A one-dimensional mixture of three Bose gases and one Fermi gas with contact repulsion

Spinless particles fill an infinite line, with ħ = 1, total density 1 and pair potentials λc δ(x − x′). We bound the ground-state energy per particle, E, at λ = 0.05, 0.2, 1 and 5.

Species | Density | Mass | c with A | c with B | c with C | c with D
A (boson) | 0.1 | 1 | 4 | 2 | 4 | 2
B (boson) | 0.2 | 4 | 2 | 2 | 1 | 4
C (boson) | 0.6 | 4 | 4 | 1 | 2 | 2
D (fermion) | 0.1 | 1 | 2 | 4 | 2 | –

Bounds on E and e(γ) are rounded outwards (lower ones down, upper ones up). Gaps come from the printed numbers.

A Lieb–Liniger gas of density n, inverse mass μ and coupling g has the energy density μn³e(γ)/2, with γ = g/(μn). Here e rises from γ at weak coupling to π²/3, and is enclosed from its integral equation, at the unrounded γ. The lowest state of any symmetry is bosonic, so this is a lower bound for any set of species that share μ and g. Split H into such pieces, where the μ's of those that hold a species add to at most its 1/mass, and the g's of those that hold a pair to at most its λc. The pieces' energies add to a lower bound. Like fermions never meet, so their coupling counts as ∞.

λ | Piece | n | μ | g | γ | e(γ) ≥ | Energy
0.05 | ABCD | 1 | 0.14 | 0.05 | 0.357 | 0.2747 | 0.01923
0.05 | ACD | 0.8 | 0.11 | 0.05 | 0.568 | 0.4070 | 0.01146
0.05 | AB | 0.3 | 0.11 | 0.05 | 1.52 | 0.8684 | 0.00129
0.05 | A | 0.1 | 0.64 | 0.05 | 0.781 | 0.5271 | 0.00017
0.05 | D | 0.1 | 0.75 | ∞ | ∞ | 3.289 | 0.00123
So E ≥ 0.0333. Unused coupling: AC 0.1, BD 0.15.
0.2 | ABCD | 1 | 0.14 | 0.2 | 1.43 | 0.8327 | 0.05829
0.2 | ACD | 0.8 | 0.11 | 0.2 | 2.27 | 1.141 | 0.03213
0.2 | BD | 0.3 | 0.11 | 0.2 | 6.06 | 1.926 | 0.00286
0.2 | A | 0.1 | 0.75 | 0.4 | 5.33 | 1.822 | 0.00068
0.2 | D | 0.1 | 0.64 | ∞ | ∞ | 3.289 | 0.00105
So E ≥ 0.0950. Unused coupling: AB 0.2, AC 0.4, BD 0.4.
1 | ABCD | 1 | 0.17 | 1 | 5.88 | 1.902 | 0.1617
1 | ACD | 0.8 | 0.08 | 1 | 15.6 | 2.595 | 0.0531
1 | BD | 0.3 | 0.08 | 1 | 41.7 | 2.996 | 0.0032
1 | A | 0.1 | 0.75 | 2 | 26.7 | 2.849 | 0.0011
1 | D | 0.1 | 0.67 | ∞ | ∞ | 3.289 | 0.0011
So E ≥ 0.220. Unused coupling: AB 1, AC 2, BD 2.
5 | ABCD | 1 | 0.25 | 5 | 20.0 | 2.724 | 0.3405
5 | AD | 0.2 | 0.75 | 5 | 33.3 | 2.929 | 0.0088
So E ≥ 0.349. Unused coupling: AA 10, AB 5, AC 15, BB 5, BD 15, CC 5, CD 5.

From above, a group of species shares one Lieb–Liniger wavefunction, with μ averaged over its particles and g over its pairs. Groups that overlap are independent, and add the mean field λc n n′ for each two of their species. Separate domains divide the line; n is then the density inside one, and its energy is weighted by its share.

λ | Group | Domain (share) | n | μ | g | γ | e(γ) ≤ | Energy
0.05 | A | 1 (0.14) | 5/7 | 1 | 0.2 | 0.280 | 0.2222 | 0.00567
0.05 | B | 2 (0.86) | 10/43 | 0.25 | 0.1 | 1.72 | 0.9488 | 0.00128
0.05 | C | 2 (0.86) | 30/43 | 0.25 | 0.1 | 0.573 | 0.4102 | 0.01497
0.05 | D | 2 (0.86) | 5/43 | 1 | ∞ | ∞ | 3.290 | 0.00222
Mean field adds 0.01860, so E ≤ 0.0428.
0.2 | A | 1 (0.32) | 5/16 | 1 | 0.8 | 2.56 | 1.230 | 0.00601
0.2 | D | 1 (0.32) | 5/16 | 1 | ∞ | ∞ | 3.290 | 0.01606
0.2 | BC | 2 (0.68) | 20/17 | 0.25 | 0.325 | 1.11 | 0.6896 | 0.09545
Mean field adds 0.01250, so E ≤ 0.1301.
1 | A | 1 (0.28) | 5/14 | 1 | 4 | 11.2 | 2.390 | 0.0152
1 | D | 1 (0.28) | 5/14 | 1 | ∞ | ∞ | 3.290 | 0.0210
1 | BC | 2 (0.72) | 10/9 | 0.25 | 1.625 | 5.85 | 1.899 | 0.2344
Mean field adds 0.0714, so E ≤ 0.342.
5 | A | 1 (0.14) | 5/7 | 1 | 20 | 28.0 | 2.869 | 0.0732
5 | BC | 2 (0.71) | 80/71 | 0.25 | 8.125 | 28.8 | 2.880 | 0.3656
5 | D | 3 (0.15) | 2/3 | 1 | ∞ | ∞ | 3.290 | 0.0731
So E ≤ 0.512.

Method | λ = 0.05 | λ = 0.2 | λ = 1 | λ = 5
E ≥, pieces of one species (0.04 s per λ) | 0.0157 | 0.0389 | 0.073 | 0.090
E ≥, pieces of up to two species (0.1 s) | 0.0240 | 0.0652 | 0.138 | 0.192
E ≥, pieces of up to three species (0.2 s) | 0.0307 | 0.0854 | 0.189 | 0.263
E ≥, pieces of up to four species (0.2 s) | 0.0333 | 0.0950 | 0.220 | 0.349
E ≤, all independent | 0.0468 | 0.1630 | 0.694 | 3.191
E ≤, one group | 0.6580 | 0.6580 | 0.658 | 0.658
E ≤, all apart | 0.0678 | 0.1703 | 0.378 | 0.521
E ≤, best grouping | 0.0428 | 0.1301 | 0.342 | 0.512
best gap/upper bound | 22% | 27% | 36% | 32%